The bottom of a frustrated band on an infinite decorated chain of three sites per cell

The operator cᵢ† puts a particle on site i. H is the sum of h over all shifts of the site numbers by multiples of 3. Enclose the lowest one-particle energy E₀ for
  (a) h = (c₁†c₂ − c₁†c₃ + c₂†c₆ − c₃†c₄ − 2c₃†c₅ − 2c₃†c₆ + h.c.) + 2c₁†c₁ + 2c₃†c₃
  (b) h = (c₁†c₂ − 2c₁†c₃ + c₂†c₆ − c₃†c₄ − 2c₃†c₅ − c₃†c₆ + h.c.) + 2c₂†c₂
  (c) h = (−c₁†c₂ − c₁†c₃ − c₂†c₆ + 2c₃†c₄ − c₃†c₅ − c₃†c₆ + h.c.) − c₁†c₁ − c₂†c₂ + c₃†c₃
  (d) h = (2c₁†c₂ + 2c₁†c₃ + 2c₂†c₆ + 2c₃†c₄ + c₃†c₅ + 2c₃†c₆ + h.c.) + 2c₂†c₂ + 2c₃†c₃

Bounds are rounded outwards (lower ones down, upper ones up). Percentages come from the rounded numbers as printed.

(a) For amplitudes that gain a phase z = exp(ik) per cell, H becomes
  [2, 1, −1 − z⁻¹]
  [1, 0, z − 2z⁻¹]
  [−1 − z, z⁻¹ − 2z, 2 − 2z − 2z⁻¹]
Making every hopping negative can only lower E₀, as replacing ψ by |ψ| shows. The least ratio Hψ/ψ of any positive ψ is then a lower bound (Barta). With all hoppings negative and z = 1, (3, 5, 7) goes to (−13, −24, −35), so E₀ ≥ −5.

With the true signs, and x = cos k in [−1, 1], the leading minors of H + 3 are
  5
  14
  36x² − 60x + 25 ≥ 0, least at x ≈ 0.833
The last is never negative and the others are positive, so by Sylvester's criterion E₀ ≥ −3. The determinant reaches 0. The bounds meet, so E₀ = −3.

(b) Now H(z) is
  [0, 1, −2 − z⁻¹]
  [1, 2, z − 2z⁻¹]
  [−2 − z, z⁻¹ − 2z, −z − z⁻¹]
With all hoppings negative and z = 1, (4, 3, 6) goes to (−21, −16, −33), so E₀ ≥ −11/2 = −5.5.

With the true signs, the leading minors of H + 4.2 are
  4.2
  25.04
  29.6x² − 70.88x + 42.368 ≥ 1.088, least at x = 1
So E₀ ≥ −4.2. But det(H + 4.1) = 28.8x² − 68.42x + 37.041 is −2.579 at x = 1, so a level lies below −4.1.

Hence −4.2 ≤ E₀ ≤ −4.1, a gap of 2.1% of the upper bound's depth below the spectrum's mean (at 2/3). Numerically (uncertified) E₀ ≈ −4.1710, so the upper bound has 71% of the slack.

(c) Now H(z) is
  [−1, −1, −1 + 2z⁻¹]
  [−1, −1, −z − z⁻¹]
  [−1 + 2z, −z⁻¹ − z, 1 − z − z⁻¹]
With all hoppings negative and z = 1, (8, 7, 9) goes to (−42, −33, −47), so E₀ ≥ −21/4 = −5.25.

With the true signs, the leading minors of H + 3 are
  2
  3
  −2x + 2 ≥ 0, least at x = 1
So E₀ ≥ −3. The determinant reaches 0. The bounds meet, so E₀ = −3.

(d) Now H(z) is
  [0, 2, 2 + 2z⁻¹]
  [2, 2, 2z + z⁻¹]
  [2 + 2z, 2z⁻¹ + z, 2 + 2z + 2z⁻¹]
With all hoppings negative and z = 1, (7, 5, 9) goes to (−46, −31, −61), so E₀ ≥ −61/9 ≥ −6.78.

With the true signs, the leading minors of H + 3.9 are
  3.9
  19.01
  0.8x² + 52.84x + 53.059 ≥ 1.019, least at x = −1
So E₀ ≥ −3.9. But det(H + 3.8) = 1.6x² + 49.76x + 46.432 is −1.728 at x = −1, so a level lies below −3.8.

Hence −3.9 ≤ E₀ ≤ −3.8, a gap of 1.9% of the upper bound's depth below the spectrum's mean (at 4/3). Numerically E₀ ≈ −3.8639, so the upper bound has 64% of the slack.